From DQG towards DQG+T1+T2, one inequality at a time: 1,3,5-triazine (C₃H₃N₃) with C1–H1 at 1.3 Å, (8e, 8o)

The model geometry is planar D3h, with these bond lengths in Å: C1–N1, C1–N3, C2–N1, C2–N2, C3–N2, C3–N3 1.32; C1–H1, C2–H2, C3–H3 1.08. Angle: N3–C1–N1 125°. From there C1–H1 is set to 1.3 Å, the pieces moving rigidly. H is the Coulomb Hamiltonian of 8 electrons in the 8 natural orbitals of a ¹A₁ CASSCF/6-31G solution, with 17 inner orbitals (10 a₁, 7 b₂) kept full. This finite model is defined by its integrals in double precision, and its lower bounds say nothing about the continuum.

Orbitals (C2v labels; main atomic weights):
1 (a₁): σ(C1–H1); H1 1s 44%, C1 2p 38%
2 (b₁): π(C–N); C2/C3 2p 34%, N1/N3 2p 32%, N2 2p 18%
3 (a₂): π(C2–N1, C3–N3); N1/N3 2p 57%, C2/C3 2p 43%
4 (b₁): π(C–N); N2 2p 37%, C1 2p 29%, N1/N3 2p 20%
5 (b₁): π*(C–N); C1 2p 39%, N2 2p 28%, C2/C3 2p 18%
6 (a₂): π*(C2–N1, C3–N3); C2/C3 2p 57%, N1/N3 2p 43%
7 (b₁): π*(C–N); C2/C3 2p 34%, N1/N3 2p 32%, N2 2p 17%
8 (a₁): σ*(C1–H1); H1 1s 55%, C1 2p 25%

The determinant Φ with occupations |22220000⟩ lies at −278.5030 hartree. E is H's lowest singlet eigenvalue, in millihartree (mEh) from there, and −E will be called the correlation energy. Starting from the DQG lower bound, how much does each short violated inequality of type T1 or T2 buy?

Energy bounds are rounded outwards (lower ones down, upper ones up). The gaps and percentages that follow come from the printed numbers.

⟨H⟩ is linear in the one- and two-electron density matrices (the moments), so its minimum under conditions that every state obeys is a lower bound, here certified in interval arithmetic. The minimizing moments are called the optimum. With annihilators a, occupations n = a†a and their total N, ⟨B†B⟩ ≥ 0 for any linear combination B of monomials aa (D), a†a† (Q) or a†a (G). For aaa (T1) or a†aa (T2), the three-electron terms cancel in ⟨B†B + BB†⟩ ≥ 0. The moments are spin-invariant, and obey the sum rules ⟨X(N − 8)⟩ = ⟨XS_z⟩ = 0 for X = 1 or a†a.

Full CI (492 ¹A₁ functions) gives a state Ψ with the leading weights |22220000⟩ 0.861, |22111100⟩ 0.031, |22020200⟩ 0.022, |22202000⟩ 0.021, |02220002⟩ 0.015, |21211010⟩ 0.014 and occupations 1.962, 1.955, 1.897, 1.894, 0.106, 0.103, 0.046, 0.037. Ψ proves E ≤ −116.132 and is numerically exact, so a lower bound's gap to that is its own slack. DQG gives E ≥ −136.14, a gap of 17% of the correlation energy, and DQG+T1+T2 gives E ≥ −116.919 (0.68%, in 1.6 s). Each step below finds a few monomials that expose a violation in the last optimum, imposes the condition on all their combinations (a small block of its matrix), and minimizes again. Progress is given as a share of the way from DQG to DQG+T1+T2. Moments are uncertified, and those of the DQG optimum include the occupations 1.958, 1.943, 1.886, 1.885, 0.116, 0.113, 0.059, 0.042.

Step 1. The optimum violates T1 on orbitals 3 [π(C2–N1, C3–N3)], 4 [π(C–N)], 5 [π*(C–N)], 6 [π*(C2–N1, C3–N3)] and 7 [π*(C–N)]. Take B₁ = a₇↑a₆↑a₅↑ and B₂ = a₇↑a₄↑a₃↑ (braces are anticommutators).
rounded mean of | Ψ | DQG
{B₁†, B₁} = n₅↑n₆↑n₇↑ + (1−n₅↑)(1−n₆↑)(1−n₇↑) = 1 − n₅↑ − n₆↑ − n₇↑ + n₅↑n₆↑ + n₅↑n₇↑ + n₆↑n₇↑ | 0.884 | 0.902
{B₂†, B₂} = n₃↑n₄↑n₇↑ + (1−n₃↑)(1−n₄↑)(1−n₇↑) | 0.014 | −0.001
{B₁†, B₂} = [n₇↑ + (1−n₇↑)]a†₅↑a†₆↑a₄↑a₃↑ = a†₅↑a†₆↑a₄↑a₃↑ | 0.073 | 0.090
The last column's −0.001 for B₂ is already impossible, and the cross term makes it worse. For B = B₁ − 7B₂, ⟨B†B + BB†⟩ = 0.902 − 49×0.001 − 14×0.090 = −0.407, against 0.548 in Ψ. Then E ≥ −135.75, up by 0.39, and 2.0% of the way.

Step 2. The optimum violates T2 on orbitals 3 [π(C2–N1, C3–N3)] and 5, 7 [π*(C–N)]. Take B₁ = a†₇↓a₅↑a₃↑ and B₂ = a†₅↓a₇↑a₃↑.
rounded mean of | Ψ | after step 1
{B₁†, B₁} = n₃↑n₅↑(1−n₇↓) + (1−n₃↑)(1−n₅↑)n₇↓ = n₇↓ + n₃↑n₅↑ − n₃↑n₇↓ − n₅↑n₇↓ | 0.031 | 0.032
{B₂†, B₂} = n₃↑(1−n₅↓)n₇↑ + (1−n₃↑)n₅↓(1−n₇↑) | 0.010 | 0.000
{B₁†, B₂} = −[n₃↑ + (1−n₃↑)]a†₅↑a†₅↓a₇↓a₇↑ = −a†₅↑a†₅↓a₇↓a₇↑ | −0.009 | −0.017
In the last column B₂ has a mean square of about zero, which by Cauchy–Schwarz leaves no room for such a cross term. For B = B₁ + 2B₂, ⟨B†B + BB†⟩ = 0.032 + 4×0.000 − 4×0.017 = −0.036, against 0.035 in Ψ. Then E ≥ −135.45, up by 0.30, and 3.6% of the way.

Step 3. The optimum violates T2 on orbitals 4 [π(C–N)], 6 [π*(C2–N1, C3–N3)] and 7 [π*(C–N)]. Take B₁ = a†₇↓a₆↑a₄↑ and B₂ = a†₆↓a₇↑a₄↑.
rounded mean of | Ψ | after step 2
{B₁†, B₁} = n₄↑n₆↑(1−n₇↓) + (1−n₄↑)(1−n₆↑)n₇↓ = n₇↓ + n₄↑n₆↑ − n₄↑n₇↓ − n₆↑n₇↓ | 0.030 | 0.028
{B₂†, B₂} = n₄↑(1−n₆↓)n₇↑ + (1−n₄↑)n₆↓(1−n₇↑) | 0.009 | −0.001
{B₁†, B₂} = −[n₄↑ + (1−n₄↑)]a†₆↑a†₆↓a₇↓a₇↑ = −a†₆↑a†₆↓a₇↓a₇↑ | −0.009 | −0.015
The last column's −0.001 for B₂ is already impossible, and the cross term makes it worse. For B = B₁ + 2B₂, ⟨B†B + BB†⟩ = 0.028 − 4×0.001 − 4×0.015 = −0.036, against 0.030 in Ψ. Then E ≥ −135.08, up by 0.37, and 5.5% of the way.

Step 4. The optimum violates T2 on orbitals 2, 4 [π(C–N)] and 6 [π*(C2–N1, C3–N3)]. Take B₁ = a†₂↓a₆↑a₄↑ and B₂ = a†₄↓a₆↑a₂↑.
rounded mean of | Ψ | after step 3
{B₁†, B₁} = (1−n₂↓)n₄↑n₆↑ + n₂↓(1−n₄↑)(1−n₆↑) = n₂↓ − n₂↓n₄↑ − n₂↓n₆↑ + n₄↑n₆↑ | 0.031 | 0.030
{B₂†, B₂} = n₂↑(1−n₄↓)n₆↑ + (1−n₂↑)n₄↓(1−n₆↑) | 0.010 | 0.002
{B₁†, B₂} = −[n₆↑ + (1−n₆↑)]a†₄↑a†₄↓a₂↓a₂↑ = −a†₄↑a†₄↓a₂↓a₂↑ | −0.009 | −0.016
In the last column the cross term's size exceeds the Cauchy–Schwarz limit √(0.030×0.002) = 0.008. For B = B₁ + 2B₂, ⟨B†B + BB†⟩ = 0.030 + 4×0.002 − 4×0.016 = −0.026, against 0.035 in Ψ. Then E ≥ −135.00, up by 0.08, and 5.9% of the way.

Step 5. The optimum violates T2 on orbitals 2 [π(C–N)], 3 [π(C2–N1, C3–N3)] and 5 [π*(C–N)]. Take B₁ = a†₂↓a₅↑a₃↑ and B₂ = a†₃↓a₅↑a₂↑.
rounded mean of | Ψ | after step 4
{B₁†, B₁} = (1−n₂↓)n₃↑n₅↑ + n₂↓(1−n₃↑)(1−n₅↑) = n₂↓ − n₂↓n₃↑ − n₂↓n₅↑ + n₃↑n₅↑ | 0.030 | 0.027
{B₂†, B₂} = n₂↑(1−n₃↓)n₅↑ + (1−n₂↑)n₃↓(1−n₅↑) | 0.010 | 0.003
{B₁†, B₂} = −[n₅↑ + (1−n₅↑)]a†₃↑a†₃↓a₂↓a₂↑ = −a†₃↑a†₃↓a₂↓a₂↑ | −0.009 | −0.016
In the last column the cross term's size exceeds the Cauchy–Schwarz limit √(0.027×0.003) = 0.009. For B = B₁ + 2B₂, ⟨B†B + BB†⟩ = 0.027 + 4×0.003 − 4×0.016 = −0.025, against 0.034 in Ψ. Then E ≥ −134.92, up by 0.08, and 6.3% of the way.

Step 6. The optimum violates T1 on orbitals 1 [σ(C1–H1)], 5 [π*(C–N)] and 8 [σ*(C1–H1)]. For B = a₈↑a₅↑a₁↓, {B†, B} = n₁↓n₅↑n₈↑ + (1−n₁↓)(1−n₅↑)(1−n₈↑) = 1 − n₁↓ − n₅↑ − n₈↑ + n₁↓n₅↑ + n₁↓n₈↑ + n₅↑n₈↑ has the rounded mean 0.000 in Ψ, but −0.004 in that optimum. Then E ≥ −134.77, up by 0.15, and 7.1% of the way.

Step 7. The optimum violates T2 on orbitals 1 [σ(C1–H1)], 7 [π*(C–N)] and 8 [σ*(C1–H1)]. Take B₁ = a†₇↓a₈↑a₁↓ and B₂ = a†₇↑a₈↑a₁↑.
rounded mean of | Ψ | after step 6
{B₁†, B₁} = n₁↓(1−n₇↓)n₈↑ + (1−n₁↓)n₇↓(1−n₈↑) = n₇↓ − n₁↓n₇↓ + n₁↓n₈↑ − n₇↓n₈↑ | 0.0011 | 0.0001
{B₂†, B₂} = n₁↑(1−n₇↑)n₈↑ + (1−n₁↑)n₇↑(1−n₈↑) | 0.0009 | −0.0009
{B₁†, B₂} = −[n₈↑ + (1−n₈↑)]a†₁↓a†₇↑a₇↓a₁↑ = −a†₁↓a†₇↑a₇↓a₁↑ | 0.0000 | −0.0026
The last column's −0.0009 for B₂ is already impossible, and the cross term makes it worse. For B = B₁ + B₂, ⟨B†B + BB†⟩ = 0.0001 − 0.0009 − 2×0.0026 = −0.0060, against 0.0020 in Ψ. Then E ≥ −134.70, up by 0.07, and 7.5% of the way.

Step 8. The optimum violates T1 on orbitals 1 [σ(C1–H1)], 2 [π(C–N)] and 8 [σ*(C1–H1)]. Take B₁ = a₈↓a₂↑a₁↑ and B₂ = a₈↑a₂↓a₁↑.
rounded mean of | Ψ | after step 7
{B₁†, B₁} = n₁↑n₂↑n₈↓ + (1−n₁↑)(1−n₂↑)(1−n₈↓) = 1 − n₁↑ − n₂↑ − n₈↓ + n₁↑n₂↑ + n₁↑n₈↓ + n₂↑n₈↓ | 0.0010 | −0.0003
{B₂†, B₂} = n₁↑n₂↓n₈↑ + (1−n₁↑)(1−n₂↓)(1−n₈↑) | 0.0008 | −0.0006
{B₁†, B₂} = [n₁↑ + (1−n₁↑)]a†₂↑a†₈↓a₈↑a₂↓ = a†₂↑a†₈↓a₈↑a₂↓ | 0.0001 | 0.0023
The last column's −0.0006 for B₂ is already impossible, and the cross term makes it worse. For B = B₁ − B₂, ⟨B†B + BB†⟩ = −0.0003 − 0.0006 − 2×0.0023 = −0.0055, against 0.0016 in Ψ. Then E ≥ −134.66, up by 0.04, and 7.7% of the way.

Some later steps, taken in the same way:
step | type | the block's lowest eigenvalue | E ≥ | of the way | gap over −E
10 | T2 | −0.0043 | −133.99 | 11% | 15%
15 | T2 | −0.0034 | −133.42 | 14% | 15%
20 | T2 | −0.0026 | −132.64 | 18% | 14%
30 | T2 | −0.0020 | −132.23 | 20% | 14%
40 | T1 | −0.0014 | −131.87 | 22% | 14%

At step 10, withdrawing the block of step 1, 2, 3, 4, 5, 6, 7 or 8 would cost under 0.01, under 0.01, under 0.01, 0.10, 0.08, 0.13, 0.04 or 0.04 mEh. After step 40, the whole matrices still have an eigenvalue of −0.012 in T1 and −0.017 in T2.